The vertical singlet–triplet gap of HNSe, by partitioning

HNSe lies in the yz plane, with z pointing from N to Se and H on the +y side. It has N–H = 1.02 Å, N–Se = 1.71 Å and ∠HNSe = 124°. Ĥ is the Coulomb Hamiltonian of 12 electrons (30 more are frozen) in 9 orbitals: 12a′² 13a′² 14a′² 15a′² 5a″² 16a′¹ 6a″¹ of Hartree–Fock (ROHF) in cc-pVDZ, and the 2 virtual combinations closest to the STO-3G space. Its rounded integrals define a finite-basis problem, not the continuum one. Energies are in mEh, with totals counted from E(ROHF) = −2454.772 Eh. The spin-averaged Fock levels are 12a′ −1157 (61% on N), 13a′ −840 (55% on Se), 14a′ −596 (46% on N), 15a′ −476 (68% on N), 5a″ −422 (83% on Se), 16a′ −176 (85% on Se), 6a″ −145 (83% on N), 17a′ 349 (55% on Se) and 18a′ 600 (53% on H). Percentages are uncertified weights of orbitals on atoms and, below, of vectors in excitations i → a of the ROHF determinant (only the largest are listed). The active orbitals are then relaxed to minimize the mean energy of the two states below (CASSCF), and keep their names.

Bound G = E(triplet) − E(singlet) between the lowest states of each spin in these orbitals (labels in Cs), from growing sets of perturbatively selected configurations. Bounds are rounded outwards. Widths are taken from the printed bounds; other table entries, intermediate steps and diagnostics use unrounded values.

As an exception, the bounds on G come from the printed bounds on the two energies. The Ritz bound U is rounded up.

Each set starts from the heaviest configuration in its spin's lowest state, as found by an untimed diagonalization. The kept configurations give a Ritz bound U, with residual r. Replacing Ĥ's block among the others by anything smaller gives a lower bound, as a small Schur complement. Two choices are a flat floor q, and a scaled diagonal U + κ(D − U), with D each configuration's mean energy. The best q and κ are found from that whole block, and proved by Cholesky factorizations. For small r, the scaled bound is usually about U − e₂/κ, where e₂ = Σr²/(D − U) is the second-order correction.

The singlet (1316 ¹A′ states) starts from 6a″ → 16a′. Left outside is a state that is 64% 16a′ → 6a″, too low for a useful κ. With a residual norm of 467.28 and q = 8, the flat bound is 66.46 − √(58.46² + 467.28²) ≈ −404.5.
kept | ms | U | ‖r‖ | q | flat bound | e₂ | κ | scaled bound | state that limits κ
1 | 500 | 125.0 | 467 | 8 | −404.5 | – | – | – | 64% 16a′ → 6a″
6 | 1000 | −28.3 | 328 | 8 | −356.2 | 63.6 | 0.11 | −288.5 | 63% 16a′ → 6a″
24 | 950 | −51.5 | 269 | 164 | −270.5 | 37.6 | 0.47 | −139.9 | 69% 15a′ → 6a″
87 | 870 | −77.3 | 163 | 282 | −194.0 | 12.1 | 0.56 | −101.5 | 55% 14a′ → 6a″
242 | 970 | −87.9 | 78.5 | 636 | −99.3 | 2.14 | 0.60 | −92.0 | 14% 5a″² 16a′ → 6a″ 18a′²
593 | 2100 | −89.77 | 32.2 | 713 | −91.34 | 0.320 | 0.67 | −90.30 | 16% 5a″² 16a′ → 6a″ 18a′²
With 242 kept, the scaled bound is 1.9 under the uncertified −90.124, and the flat one 9.2. Plain U − e₂ is no bound: with 24 kept it gives −89.1, above that −90.124.

The triplet (1722 ³A″ states) starts from ROHF's occupations. Its largest second-order terms are 8.51 (15a′ 5a″ → 6a″ 17a′), 6.85 (15a′ 5a″ → 16a′ 6a″) and 5.15 (15a′² → 17a′²). With a residual norm of 346.06 and q = 28, the flat bound is 15.47 − √(12.53² + 346.06²) ≈ −330.9.
kept | ms | U | ‖r‖ | q | flat bound | e₂ | κ | scaled bound | state that limits κ
1 | 2200 | 3.0 | 346 | 28 | −330.9 | 89.5 | 0.09 | −279.5 | 50% 15a′ → 16a′
8 | 2200 | −12.8 | 313 | 79 | −290.3 | 62.2 | 0.30 | −166.5 | 59% 15a′ → 16a′
35 | 2200 | −37.2 | 263 | 202 | −222.2 | 40.4 | 0.51 | −113.9 | 18% 16a′ → 17a′
106 | 2000 | −64.3 | 156 | 360 | −132.8 | 11.9 | 0.58 | −86.5 | 28% 5a″² → 16a′ 17a′
308 | 1900 | −73.9 | 88.3 | 369 | −100.8 | 2.85 | 0.60 | −79.3 | 32% 5a″² → 16a′ 17a′
777 | 3400 | −76.62 | 37.8 | 406 | −80.44 | 0.480 | 0.66 | −77.40 | 26% 14a′ 5a″ 16a′ → 6a″ 17a′ 18a′
With 308 kept, the scaled bound is 2.2 under the uncertified −77.133, and the flat one 24. Plain U − e₂ is no bound: with 8 kept it gives −75.0, above that −77.133. Ignoring the signs outside the kept 308, as Gershgorin's discs do, would cut κ from 0.60 to −0.60.

Factorizations show that no other symmetry of either spin in this space falls below its bound. Row by row, with the better lower bound, G lies in [−404.5, 407.5], [−138.2, 275.7], [−62.4, 102.7], [−9.2, 37.2], [8.6, 18.1] and [12.37, 13.68]. The last is [0.336, 0.373] eV, with a width of 10% of the uncertified |G| = 12.99 mEh. In this space the singlet is lower, as row 5 is the first to show, although the starting configurations, 122.0 apart, have the opposite order.

Varying ∠HNSe, with new orbitals and about 45% kept:
∠HNSe | singlet | energy | triplet | energy | G
90° | ¹A′, 65% 6a″ → 16a′ | [−88.14, −87.72] | ³A″, 91% ROHF's occupations | [−63.08, −62.34] | [24.64, 25.80]
110° | ¹A′, 65% 6a″ → 16a′ | [−97.54, −97.08] | ³A″, 88% ROHF's occupations | [−76.07, −75.35] | [21.01, 22.19]
124° | ¹A′, 65% 6a″ → 16a′ | [−90.30, −89.77] | ³A″, 86% ROHF's occupations | [−77.40, −76.62] | [12.37, 13.68]
130° | ¹A′, 66% 6a″ → 16a′ | [−84.63, −84.07] | ³A″, 85% ROHF's occupations | [−76.51, −75.75] | [7.56, 8.88]
150° | ¹A′, 68% 6a″ → 16a′ | [−59.56, −59.05] | ³A″, 85% ROHF's occupations | [−69.33, −68.67] | [−10.28, −9.11]
170° | ¹A′, 63% 6a″ → 16a′ | [−36.77, −36.36] | ³A″, 87% ROHF's occupations | [−61.55, −61.15] | [−25.19, −24.38]

So G falls at each step from 90° to 170°, and it has opposite signs at 130° and 150°.